Onsager's lower bound for Mo²¹⁺

Mo²¹⁺ (scandium-like molybdenum) has 21 electrons and a fixed nucleus, with H = Σᵢ(−½∇ᵢ² − 42/rᵢ) + W (continuum, nonrelativistic, atomic units), where W sums 1/rᵢⱼ over 210 pairs. Bound its lowest energy E by replacing W with a one-electron potential.

Bounds are rounded outwards (lower ones down, upper ones up). Gaps and percentages come from the printed numbers.

The Hartree–Fock determinant [Ar] 3d³ ⁴F gives E ≤ −3725.5. Its repulsion, 788.8, is a spherical Hartree energy of 883.4 less X = 94.6 for exchange and self-interaction. Dropping W leaves hydrogenic shells with 2, 8 and 11 electrons, so E ≥ −42²(2/2 + 8/8 + 11/18) = −4606.0.

Smear each electron into a unit cloud ∝ exp(−|x − xᵢ|²/s²). By Newton's theorem two clouds repel by at most 1/rᵢⱼ, and the 21 clouds minus any screening charge σ have positive Coulomb energy, a square that we drop. If σ is a sum of Gaussians with charges q and radii a,

W ≥ Σᵢu(rᵢ) − D,  u(r) = Σq erf(r/√(a² + s²))/r − 1/(√(2π)s),  D = ΣΣqq′/√(π(a² + a′²)).

The electrons are now independent, so E is at least the sum of the 21 lowest levels of −½∇² − 42/r + u, less D. One Gaussian, with q = 18.4, a = 0.18 and s = 0.072, makes u = 18.4 erf(r/√0.037584)/r − 1/(0.072√(2π)) and D = 18.4²/(0.18√(2π)) ≤ 750.37. Sturm counts bound the levels from below, per electron: 1s² −782.02, 2s² −137.24, 2p⁶ −132.73, 3s² −49.12, 3p⁶ −46.38, 3d³ −39.96, so E ≥ −3131.30 − 750.37 ≥ −3881.7.

Mean radii run from 0.036 to 0.41, so let each electron take, at each r, the allowed s that makes u largest. Each row refits the parameters (the first four rows start from the later ones), and its gap is measured from −3725.5.

Gaussians in σ | total charge | allowed widths | E ≥ | gap | gap/X | seconds
1 | 18.4 | 0.072 | −3881.7 | 156.2 | 1.65 | 0.5
3 | 21 | 0.065 | −3860.3 | 134.8 | 1.42 | 0.4
3 | 20.91 | 0.044, 0.12 | −3826.3 | 100.8 | 1.07 | 0.4
3 | 21 | 0.033, 0.062, 0.14 | −3818.2 | 92.7 | 0.980 | 0.5
1 | 17.7 | all | −3848.6 | 123.1 | 1.30 | 0.3
2 | 20.5 | all | −3812.6 | 87.1 | 0.921 | 0.4
3 | 20.9 | all | −3810.1 | 84.6 | 0.894 | 1

Of the first row's gap, more Gaussians alone remove 14%, free widths alone 21%, and both 46%.

With the single width 0.065, (q, a) = (1.1, 0.067), (6.8, 0.11), (13.1, 0.32) gives D ≤ 801.17 and, per electron, the lower bounds 1s² −772.48, 2s² −135.21, 2p⁶ −129.48, 3s² −46.14, 3p⁶ −43.48, 3d³ −37.88, so E ≥ −3059.06 − 801.17 ≥ −3860.3.

The last row's (q, a) = (1.8, 0.037), (6.8, 0.11), (12.3, 0.34) gives D ≤ 836.31 (the unrounded sum of self-energies near 34.9, 168, 178 and cross terms near 119, 73.0, 264). At a few radii, with one term for each Gaussian and the smeared electron's self-energy last, adding the terms as rounded:

r | best s | u(r) | screened charge 42 − ru
0.02 | 0.026 | 42 + 67 + 41 − 15 = 135 | 39.3
0.05 | 0.034 | 30.3 + 62.7 + 40.3 − 11.7 = 121.6 | 35.9
0.1 | 0.050 | 17.6 + 51.6 + 39.3 − 8.0 = 100.5 | 32.0
0.2 | 0.086 | 9.0 + 32.5 + 35.7 − 4.6 = 72.6 | 27.5
0.5 | 0.20 | 3.60 + 13.57 + 22.80 − 1.99 = 37.98 | 23.0
1 | 0.45 | 1.80 + 6.78 + 12.15 − 0.89 = 19.84 | 22.2

Its lowest levels, beside those of the bare nucleus:

subshell | electrons | −42²/2n² | level ≥ | running sum
1s | 2 | −882 | −754.40 | −1508.80
2s | 2 | −221 | −132.98 | −1774.76
2p | 6 | −221 | −126.04 | −2531.00
3s | 2 | −98.0 | −43.73 | −2618.46
3p | 6 | −98.0 | −41.05 | −2864.76
3d | 3 | −98.0 | −36.34 | −2973.78

So E ≥ −2973.78 − 836.31 ≥ −3810.1, and the gap of 84.6 is 2.3% of the upper bound's size and 11% of the repulsion. Deleting each Gaussian in turn, without refitting, costs 34, 186 and 185.

Evaluating each step in the determinant splits the gap (uncertified):

source | first row | last row
smearing | 77.3 | 38.2
square: clouds about their spherical mean | 56.2 | 45.4
square: that mean minus σ | 19.0 | 0.2
the rest: orbital relaxation, mesh and rounding | 3.7 | 0.8

The hole energy, u minus the potential of σ, stands in for exchange. Per electron:

orbital | ⟨r⟩ | s there | exchange | hole energy | ratio
1s | 0.036 | 0.029 | −14.4 | −21.6 | 1.5
2s | 0.16 | 0.071 | −5.33 | −9.40 | 1.8
2p | 0.13 | 0.060 | −5.24 | −10.6 | 2.0
3s | 0.41 | 0.16 | −2.30 | −4.29 | 1.9
3p | 0.40 | 0.16 | −2.08 | −4.46 | 2.1
3d | 0.35 | 0.14 | −2.22 | −4.61 | 2.1

Summed over the determinant's electrons, hole energies overshoot exchange by 14, 40 and 25 in shells n = 1, 2 and 3. The gap is 2.4 times the 3d orbital's binding energy, 35.2.